TM gap above band 2 of a rectangular photonic crystal of round rods, with plane group pg

Light in the plane of an infinite crystal obeys −∇²E = (2πν)² εE, for the field perpendicular to the plane, where ν is 1 over the vacuum wavelength. The cell is spanned by perpendicular vectors of lengths 1 and 0.8. With centres in fractional coordinates, ε = 16 in discs of radius 0.11 centred at (0.45, 0.05) and (0.55, 0.55); ε = 16 in discs of radius 0.05 centred at (0.1, 0.1) and (0.9, 0.6); and ε = 1 elsewhere. Bound max ν₂(k) and min ν₃(k) over the Brillouin zone.

Bounds, including that on |k|, are rounded outwards (lower ones down, upper ones up). So are the percentages that bound gap/midgap, which come from the printed bounds on ν.

Wave vectors are listed in the reciprocal basis, so exp(2πi G·r) is periodic for integers G = (h, j), and |G|² = h² + 1.5625j². The discs fill f = 2×π×0.11²/0.8 ≈ 0.09503 and 2×π×0.05²/0.8 ≈ 0.01963 of the cell. So ε has mean 2.720 and Fourier coefficients 15 × Σ f F S, where F = 2J₁(x)/x at x = 2π|G| × radius, and S is the mean of exp(−2πi G·r) over the centres. These are the first few, with each entry calculated from unrounded values:

G | G² | x | F | S | coefficient
(1, 0) | 1 | 0.69, 0.31 | 0.941, 0.988 | −0.951, 0.809 | −1.041
(0, 1) | 1.5625 | 0.86, 0.39 | 0.910, 0.981 | 0, 0 | 0
(1, 1) | 2.5625 | 1.11, 0.50 | 0.855, 0.969 | −0.095 − 0.294i, −0.345 − 0.476i | −0.215 − 0.494i
(2, 0) | 4 | 1.38, 0.63 | 0.779, 0.951 | 0.809, 0.309 | 0.985
(2, 1) | 5.5625 | 1.63, 0.74 | 0.703, 0.933 | 0.182 + 0.559i, −0.559 − 0.769i | 0.028 + 0.349i
(0, 2) | 6.25 | 1.73, 0.79 | 0.670, 0.925 | 0.809 − 0.588i, 0.309 − 0.951i | 0.857 − 0.821i
(1, 2) | 7.25 | 1.86, 0.85 | 0.625, 0.913 | −0.769 + 0.559i, 0.25 − 0.769i | −0.619 + 0.291i

Write [g] for a function's matrix in the kept plane waves. Ritz's method, with [ε], gives upper bounds. By Cauchy–Schwarz, multiplication by a positive g is at least the operator that is [1/g]⁻¹ on those waves and 0 on the rest. Apply that to g = c − ε, with a constant c > 16. The omitted waves then decouple and see ε = c. So replacing [ε] by c − [1/g]⁻¹ gives lower bounds, so long as each omitted wave has |k + G|² ≥ cν².

For example, at k = (1/2, 0) keep the two waves with |k + G|² = 0.25, the next having 1.8125. The better standing wave puts 0.1147 + 0.0694 of its square in the discs, so its Ritz value is ν² ≈ 0.25/(0.1841×16 + 0.8159×1), and ν₁ ≤ 0.258. For ν = 0.22, c ≈ 37.45, and the replacement's larger eigenvalue is c − 1/(0.1841×0.046620 + 0.8159×0.027435) ≈ 5.158, at most |k|²/ν² ≈ 5.165. So ν₁ ≥ 0.22 there.

Symmetry and time reversal leave 1/4 of the zone, a quadrilateral with corners Γ = (0, 0), X = (1/2, 0), Y = (0, 1/2) and S = (1/2, 1/2). There |k| ≤ 0.801, so c = (least omitted |G| − 0.801)²/0.68², rounded down, serves up to ν = 0.68. Where a coarse search puts the edges:

waves | next G² | c | ν₂ at Γ | ν₃ at (1/2, 1/4) | time
15 | 6.25 | 6.24 | ≤ 0.483, no lower bound | ≤ 0.503, no lower bound | 4 ms
47 | 18.0625 | 25.7 | [0.441, 0.466] | [0.448, 0.492] | 14 ms
133 | 55.0625 | 94.7 | [0.4606, 0.4639] | [0.4823, 0.4867] | 72 ms
353 | 140.5625 | 264 | [0.46284, 0.46347] | [0.48527, 0.48609] | 1.0 s

With 353 waves, the symmetry points and corners have:

k | vacuum ν² | ν₂ | ν₃
Γ | 0, 1 (×2) | [0.462, 0.464] | [0.529, 0.531]
X | 1/4 (×2), 29/16 (×4) | [0.366, 0.368] | [0.494, 0.495]
Y | 0.39 (×2), 1.39 (×4) | [0.334, 0.335] | [0.630, 0.633]
S | 0.64 (×4) | [0.363, 0.365] | [0.582, 0.585]

The quadratic form is convex in k. So on a triangle, the top Ritz value in the centre's two lowest states is greatest at a corner, and bounds ν₂ from above. Five triangles give ν₂ ≤ 0.5046:

corners | its ν there
Γ, Y, (1/4, 1/4) | 0.5046, 0.3822, 0.4340
Γ, (1/4, 0), (1/4, 1/4) | 0.4820, 0.4472, 0.4422
(1/4, 0), X, (1/4, 1/4) | 0.4389, 0.3790, 0.4670
(1/4, 1/4), Y, S | 0.4456, 0.3555, 0.4023
(1/4, 1/4), X, S | 0.4429, 0.4207, 0.4625

For ν₃, take the lower-bound form, replace it by its tangent in k at the centre, and add a large penalty, of rank two, on its own two lowest states there. The least eigenvalue is then at most ν₃², and concave in k, so it's least at a corner. Five triangles give ν₃ ≥ 0.4438:

corners | its ν there
Γ, Y, (1/4, 1/4) | 0.4900, 0.5909, 0.5023
Γ, X, (1/4, 1/4) | 0.4874, 0.4438, 0.4916
(1/4, 1/4), Y, S | 0.4913, 0.6051, 0.5373
(1/4, 1/4), X, (1/2, 1/4) | 0.4791, 0.4762, 0.4751
(1/4, 1/4), (1/2, 1/4), S | 0.4889, 0.4636, 0.5495

Now bisect the worst cell repeatedly, each half keeping its parent's bound if that is better.

triangles | max ν₂ ≤ | min ν₃ ≥ | gap/midgap ≥ | time
2 + 2 | 0.5299 | 0.4222 | not proved | 0.6 s
5 + 5 | 0.5046 | 0.4438 | not proved | 2.0 s
20 + 20 | 0.4638 | 0.4806 | 3.5% | 9.3 s
80 + 80 | 0.4635 | 0.4839 | 4.3% | 41 s

So 0.4635 < ν < 0.4839 has no TM mode. Conversely ν₂ ≥ 0.46284 at Γ and ν₃ ≤ 0.4848 at (1/2, 7/32), which encloses both edges and limits the ratio to 4.7%. Before rounding, the cutoff's uncertainty in those two levels makes up nearly all of the enclosures' combined width. Those two Ritz states hold 95% and 74% of their electric energy where ε = 16.

TE modes fill this gap: band 1 runs from 0 at Γ to above 0.648 at S.

With 147 waves and other sizes:

radius | max ν₂ | min ν₃
0.095, 0.035 | [0.498, 0.505] | [0.526, 0.535]
0.105, 0.045 | [0.471, 0.477] | [0.494, 0.501]
0.115, 0.055 | [0.448, 0.453] | [0.465, 0.471]
0.125, 0.065 | [0.428, 0.432] | [0.437, 0.443]